A four-state model of the dipole moment μ_z of AlI, bounded by hand

AlI has a bond of 2.58 Å, with z pointing from Al to I. Take the Coulomb Hamiltonian Ĥ of 8 electrons (30 more are frozen) in 7 orbitals: 8σ² 4π⁴ 9σ² of Hartree–Fock (RHF) in def2-TZVP (whose core potential replaces a further 28 electrons, not counted in the labels), and the span of their 3 most occupied MP2 natural virtuals. A is the dipole moment μ_z, Σqz over all charges q, about the centre of nuclear charge (in D).

Keep only the RHF determinant Φ and the normalized parts 8σ 4π → 5π 10σ of ĤΦ, 4π → 5π of AΦ and 4π² → 5π² of ĤΦ. In that order, rounding defines a finite model. With rows separated by semicolons, the energy above Φ's, in 0.01 Eh, is
H = [0, 10, 0, 8; 10, 95, 3, 9; 0, 3, 39, 9; 8, 9, 9, 83],
and A = −2.194 + 0.1B, with
B = [0, 0, 62, 0; 0, 54, 27, 0; 62, 27, 66, 74; 0, 0, 74, 132].
Enclose ⟨B⟩ in the lowest eigenvector ψ of H, whose eigenvalue is E₀. Bounds are rounded outwards.

The bounds on s² and 2sΔ, and the second proof's energy U, are rounded up before they are used. Widths and the percentage come from the printed numbers.

Without its first row and column, H has Gershgorin discs that start at 95 − 3 − 9 = 83, 39 − 3 − 9 = 27 and 83 − 9 − 9 = 65. By interlacing, its second eigenvalue is at least β = 27. The discs of B give −97 ≤ B ≤ 229. A trial vector with mean energy U and variance σ² is within an angle of ψ whose sine s obeys s² ≤ σ²/(σ² + (β − U)²). If B has mean b and variance Δ² in it, splitting ψ along and across it gives b − 2sΔ − s²(b + 97) ≤ ⟨B⟩ ≤ b + 2sΔ + s²(229 − b).

Φ itself has U = b = 0, σ² = 10² + 8² = 164 and Δ² = 62² = 3844. So s² ≤ 164/(164 + 27²) ≈ 0.184, 2sΔ ≤ 53.2, and ⟨B⟩ lies in [−72, 96].

First-order perturbation theory gives (1, −10/95, 0/39, −8/83), and 20 times that rounds to v = (20, −2, 0, −2). Then v·v = 408, Hv = (−36, −8, −24, −24) and Bv = (0, −108, 1038, −264), so U = −656/408 ≈ −1.60784, σ² = 2512/408 − U² ≈ 3.5717, b = 744/408 ≈ 1.824 and Δ² = 1158804/408 − b² ≈ 2837. So s² ≤ 3.5717/(3.5717 + 28.608²) ≈ 0.00435, 2sΔ ≤ 7.03, and ⟨B⟩ lies in [−6, 10].

Correcting each entry but the first by its residual over H_ii − U gives (20, −2 + 11.2/96.6, 24/40.6, −2 + 27.2/84.6), and 5 times that rounds to v = (100, −9, 3, −8). Then v·v = 10154, Hv = (−154, 82, 18, 82) and Bv = (186, −405, 5563, −834), so U = −16740/10154 ≈ −1.648611, σ² = 37488/10154 − U² ≈ 0.97402, b = 45606/10154 ≈ 4.491 and Δ² = 31841146/10154 − b² ≈ 3116. So s² ≤ 0.97402/(0.97402 + 28.649²) ≈ 0.00119, 2sΔ ≤ 3.86, and ⟨B⟩ lies in [0.5, 8.7].

A second proof needs no gap. If H + λB − L is positive, its mean in ψ gives λ⟨B⟩ ≥ L − E₀ ≥ L − U, with U = −1.648 from the last v. Each L is just under the lowest eigenvalue of H + λB, found numerically, at the best of 12 round λ of each sign. For λ = 0.01 and L = −1.624 that matrix is [1.624, 10, 0.62, 8; 10, 97.164, 3.27, 9; 0.62, 3.27, 41.284, 9.74; 8, 9, 9.74, 85.944]. Eliminating from the last row up, exactly but shown rounded, leaves [0.8793, 9.1622, −0.2866; 9.1622, 96.2215, 2.25; −0.2866, 2.25, 40.1802], then [0.8773, 9.1783; 9.1783, 96.0955], and finally 0.8773 − 9.1783²/96.0955 ≈ 0.0006. All pivots are positive, so ⟨B⟩ ≥ (−1.624 + 1.648)/0.01 = 2.4.

For λ = −0.01 and L = −1.71 that matrix is [1.71, 10, −0.62, 8; 10, 96.17, 2.73, 9; −0.62, 2.73, 40.05, 8.26; 8, 9, 8.26, 83.39]. Eliminating from the last row up, exactly but shown rounded, leaves [0.9425, 9.1366, −1.4124; 9.1366, 95.1987, 1.8385; −1.4124, 1.8385, 39.2318], then [0.8917, 9.2028; 9.2028, 95.1125], and finally 0.8917 − 9.2028²/95.1125 ≈ 0.001. All pivots are positive, so ⟨B⟩ ≤ (−1.71 + 1.648)/(−0.01) = 6.2.

The second proof's interval is 2.2 times narrower than the first proof's best. Together they put ⟨B⟩ in [2.4, 6.2], and this model's ⟨A⟩ in [−1.954, −1.574] D. Diagonalization (uncertified) gives E₀ = −1.658, a second eigenvalue of 37.3 against β = 27, and ⟨B⟩ = 4.265, of whose size the width is 89%. With all ¹A₁ states of these orbitals, ⟨A⟩ would be −1.80; the bounds cover neither the truncation nor the rounding.